Comparing nine minima of two electrons on four charges 3/4

Two electrons move in the continuum around fixed charges 3/4, 3/4, 3/4 and 3/4. In atomic units Ĥ has their kinetic energy and all Coulomb energies, including C/R among the centres. E(R) is the lowest level of the symmetry named:
(a) X(1), X(2), X(3) and X(4) form a chain with bonds R, bond angles of 120° and a dihedral angle of 180°: ¹Ag of C2h
(b) The bonds X(1)–X(2) and X(3)–X(4) have length R and are perpendicular to each other and to the line between their midpoints, which are R apart: ¹A₁ of D2d
(c) The bonds X(1)–X(2) and X(3)–X(4) have length R and are perpendicular to each other and to the line between their midpoints, which are 3R/2 apart: ¹A₁ of D2d
(d) Two equilateral triangles of side R share the edge X(1)–X(2) and have their tips at X(3) and X(4), with a dihedral angle of 120°: ¹A₁ of C2v
(e) X(1), X(2), X(3) and X(4) lie on a line in that order, with spacing R: ¹Πu (transforming like x) or ¹Φu of D∞h
(f) X(1), X(2), X(3) and X(4) lie on a line in that order, with spacing R: ¹Σu⁺ (transforming like z) of D∞h
(g) X(1), X(2), X(3) and X(4) lie on a line in that order, with spacing R: ³Σg⁺ (totally symmetric) of D∞h
(h) X(1), X(2), X(3) and X(4) lie on a line in that order, with spacing R: ³Πu (transforming like x) or ³Φu of D∞h
(i) X(1), X(2), X(3) and X(4) lie on a line in that order, with spacing R: ³Σu⁺ (transforming like z) of D∞h
How do their minima over R compare?

Bounds are rounded outwards (lower ones down, upper ones up). Differences between minima and their percentages come from the printed bounds.

At sizes chosen from an uncertified scan of each curve, correlated Gaussians give upper bounds. Lower bounds come from Bazley's projection of the repulsion, or from Temple's inequality weighted by the inverse kinetic energy, with Bazley's bound on the next level of the same symmetry. Near each minimum:

curve | C | enclosures of E at sizes R
(a) | 3·(9/16)/1 + 2·(9/16)/1.732 + (9/16)/2.646 ≈ 2.550 | [−0.85453939, −0.85453353] at 1.743, [−0.85455197, −0.85454591] at 1.75, [−0.85454121, −0.85453512] at 1.764
(b) | 2·(9/16)/1 + 4·(9/16)/1.225 ≈ 2.962 | [−0.92578424, −0.92578125] at 1.732, [−0.92578860, −0.92578633] at 1.74, [−0.92578440, −0.92578192] at 1.7435
(c) | 2·(9/16)/1 + 4·(9/16)/1.658 ≈ 2.482 | [−0.87289189, −0.87288806] at 1.568, [−0.87289846, −0.87289430] at 1.58, [−0.87289097, −0.87288608] at 1.584
(d) | 5·(9/16)/1 + (9/16)/1.5 = 3.1875 | [−0.92129845, −0.92129575] at 1.887, [−0.92130374, −0.92130115] at 1.9, [−0.92129839, −0.92129591] at 1.903
(e) | 3·(9/16)/1 + 2·(9/16)/2 + (9/16)/3 = 2.4375 | [−0.419585, −0.419405] at 3.52, [−0.420056, −0.419828] at 3.75, [−0.420220, −0.419411] at 4, [−0.42044, −0.41917] at 4.07, [−0.41985, −0.41862] at 4.2, [−0.4193, −0.41757] at 4.4
(f) | 3·(9/16)/1 + 2·(9/16)/2 + (9/16)/3 = 2.4375 | [−0.6323443, −0.6323318] at 3.33, [−0.6323646, −0.6323523] at 3.37, [−0.6323438, −0.6323302] at 3.43
(g) | 3·(9/16)/1 + 2·(9/16)/2 + (9/16)/3 = 2.4375 | [−0.62471933, −0.62471003] at 4.175, [−0.62473660, −0.62472699] at 4.25, [−0.62471423, −0.62470586] at 4.29
(h) | 3·(9/16)/1 + 2·(9/16)/2 + (9/16)/3 = 2.4375 | [−0.4381379, −0.4380414] at 3.22, [−0.4382539, −0.4381703] at 3.32, [−0.4381133, −0.4380160] at 3.43
(i) | 3·(9/16)/1 + 2·(9/16)/2 + (9/16)/3 = 2.4375 | [−0.76115246, −0.76114940] at 2.442, [−0.76116084, −0.76115687] at 2.45, [−0.76115212, −0.76114964] at 2.468

Scaling lengths by R turns R²Ĥ into a kinetic energy plus R times a fixed potential, so R²E is concave and lies above its chords. The chords through those sizes bound the minimum, and chords through further ones, which are not listed, show that E is higher in the rest of the range given. Where that range is open at one end or both, bounds without the electrons' repulsion cover what remains. A minimum over less than all R may be only local.

curve | sizes solved | range | R at the minimum | minimum | above (b)
(a) | 13 | all R | 1.743 to 1.764 | [−0.8545607, −0.85454591] | [0.07122563, 0.07124569] (±0.014%)
(b) | 13 | all R | 1.732 to 1.7435 | [−0.9257916, −0.92578633] | —
(c) | 13 | all R | 1.568 to 1.584 | [−0.8729081, −0.87289430] | [0.05287823, 0.05289730] (±0.018%)
(d) | 13 | all R | 1.887 to 1.903 | [−0.9213122, −0.92130115] | [0.00447413, 0.00449045] (±0.18%)
(e) | 11 | R ≤ 4.6 | 3.52 to 4.4 | [−0.42059, −0.419828] | [0.50519633, 0.5059636] (±0.076%)
(f) | 16 | R ≤ 8.7 | 3.33 to 3.43 | [−0.632404, −0.6323523] | [0.29338233, 0.2934393] (±0.0097%)
(g) | 14 | R ≤ 10 | 4.175 to 4.29 | [−0.6247780, −0.62472699] | [0.30100833, 0.30106461] (±0.0093%)
(h) | 10 | R ≤ 6 | 3.22 to 3.43 | [−0.438310, −0.4381703] | [0.48747633, 0.4876213] (±0.015%)
(i) | 12 | R ≤ 11 | 2.442 to 2.468 | [−0.7611672, −0.76115687] | [0.16461913, 0.16463473] (±0.0047%)

The minima are ordered (b) < (d) < (c) < (a) < (i) < (f) < (g) < (h) < (e). At R = 1.74, (b) is at least 0.00447413 below each of the others anywhere in its range. Nothing is proved about other shapes.